Lower bounds from spin-reflection positivity for an eight-site piece of the square lattice in the extended Hubbard model

The sites, with one orbital each, lie on a square grid:

 1   2   3
 4   5   6
 7   8

The 10 nearest-neighbour bonds are 1–2–3, 4–5–6, 7–8, 1–4, 2–5, 3–6, 4–7 and 5–8. The Hamiltonian is H = −t Σ hᵢⱼ + U Σ nᵢ↑nᵢ↓ + V Σ (nᵢ − 1)(nⱼ − 1), where hᵢⱼ = Σσ (c†ᵢσ cⱼσ + h.c.) hops along a bond. Here t = 1, U = 6 and V = 2 on the bonds, so energies are in units of t.

E(M) is the lowest energy of this finite lattice model with eight electrons and Sᶻ = M, that is, with total spin at least M. We certify these energies and the spin gap.

Bounds are rounded outwards (lower ones down, upper ones up), unless marked ≈. Differences and percentages come from the printed numbers, and errors marked < are rounded up.

Sites 1, 3, 5 and 7 form one sublattice, against four in the other, and we start from half the difference, M = 0. Exchange particles and holes for the down spins, with a sign on one sublattice. A state becomes a 70×70 matrix W, indexed by the occupations a of four up electrons and b of four down holes. H acts as L(W) = TW + WT + D∘W, where T is the spinless hopping, ∘ multiplies entries, and D(a, b) = ½Σᵢⱼ Vᵢⱼ(aᵢ − bᵢ)(aⱼ − bⱼ) with Vᵢᵢ = 6. Moving one electron from site 1 to 2 costs D = 6 − 2 = 4. The matrix V has no eigenvalue below 0.64, so the cross term −a·Vb is minus a Gram matrix.

Replacing a Hermitian W by |W| can't raise that term and changes no other, so some lowest state has W₀ ⪰ 0 (Lieb). If W ≻ 0 and L(W) ⪰ eW, then E(0) tr(W₀W) = tr(W₀L(W)) ≥ e tr(W₀W). This matrix form of Barta's bound needs only 70×70 factorizations for 4,900 amplitudes. The one-electron levels are ±2.676, ±1.414, ±0.915 and 0 (twice). W = 1 has L(W) = 2T, so the lowest four give e ≈ 2×(−5.005) = −10.010. The best determinant found gives −4.12935 and a converged Lanczos vector −4.87649. Errors below are measured from the latter, as shares of the correlation energy between the two, 0.74714.

The matrix exp(−βT) is a projected spin-density-wave state, and multiplying its entries by exp(−gD), a Jastrow factor, keeps it positive. With tr W² = 1 and δ = 10⁻⁷ added to the diagonal, the largest e and the Rayleigh quotient bracket E(0) (a dash is below −100):

β | g = 0 | g = 0.05 | g = 0.1 | g = 0.2 | g = 0.3
0.3 | [−6.3, −4.11] | [−6.6, −3.7] | [−7.1, −3.3] | [−7.9, −2.5] | [−8.5, −1.8]
0.5 | [−16, −4.41] | [−6.4, −4.49] | [−6.0, −4.29] | [−7.0, −3.5] | [−7.9, −2.6]
0.7 | [−44, −4.04] | [−13.7, −4.56] | [−5.64, −4.63] | [−6.5, −4.09] | [−7.4, −3.2]
1.5 | [–, −2.5] | [−39, −3.8] | [−14.0, −4.50] | [−6.8, −4.67] | [−7.1, −4.02]
3 | [–, −1.7] | [−50, −3.2] | [−20, −4.16] | [−9.5, −4.64] | [−8.1, −4.17]
10 | [–, −1.5] | [−56, −3.1] | [−25, −4.05] | [−12.4, −4.59] | [−9.4, −4.17]

The best lower bound here, at β = 0.7 and g = 0.1, errs by 102%, and the best upper bound, at β = 1.5 and g = 0.2, by 28%. Lanczos vectors grown from W = 1 needn't be positive, so δ is tuned for their lower bounds.

steps | least eigenvalue of W | δ | E(0) ≥ | error | E(0) ≤ | error
4 | −0.003 | 0.1 | −6.15 | 170% | −4.481 | 53%
8 | 5×10⁻⁵ | 0.03 | −5.51 | 85% | −4.837 | 5.3%
12 | 0.003 | 0.01 | −5.13 | 34% | −4.8738 | 0.36%
16 | 0.003 | 0.001 | −4.968 | 12% | −4.87638 | 0.015%
24 | 0.003 | 3×10⁻⁵ | −4.8786 | 0.28% | −4.87649 | <0.002%

After 68 Lanczos steps, W's eigenvalues begin 0.576, 0.576, 0.210, 0.210 and 0.171. With δ = 10⁻⁷ it proves −4.87650 ≤ E(0) ≤ −4.87649, in 0.03 s. Other sectors go the same way.

M | size of W | free electrons | E(M) ≥ | E(M) ≤ | E(M) − E(M − 1)
0 | 70 | −10.010 | −4.8765 | −4.8764 | –
1 | 56 | −10.010 | −4.5607 | −4.5606 | [0.3157, 0.3159]
2 | 28 | −8.180 | −3.7258 | −3.7257 | [0.8348, 0.8350]
3 | 8 | −5.352 | −2.4199 | −2.4198 | [1.3058, 1.3060]
4 | 1 | 0.000 | 0.0000 | 0.0000 | [2.4198, 2.4199]

So the ground state is a singlet, and the lowest state of higher spin is 0.3157 to 0.3159 above it, against 0.000 for free electrons.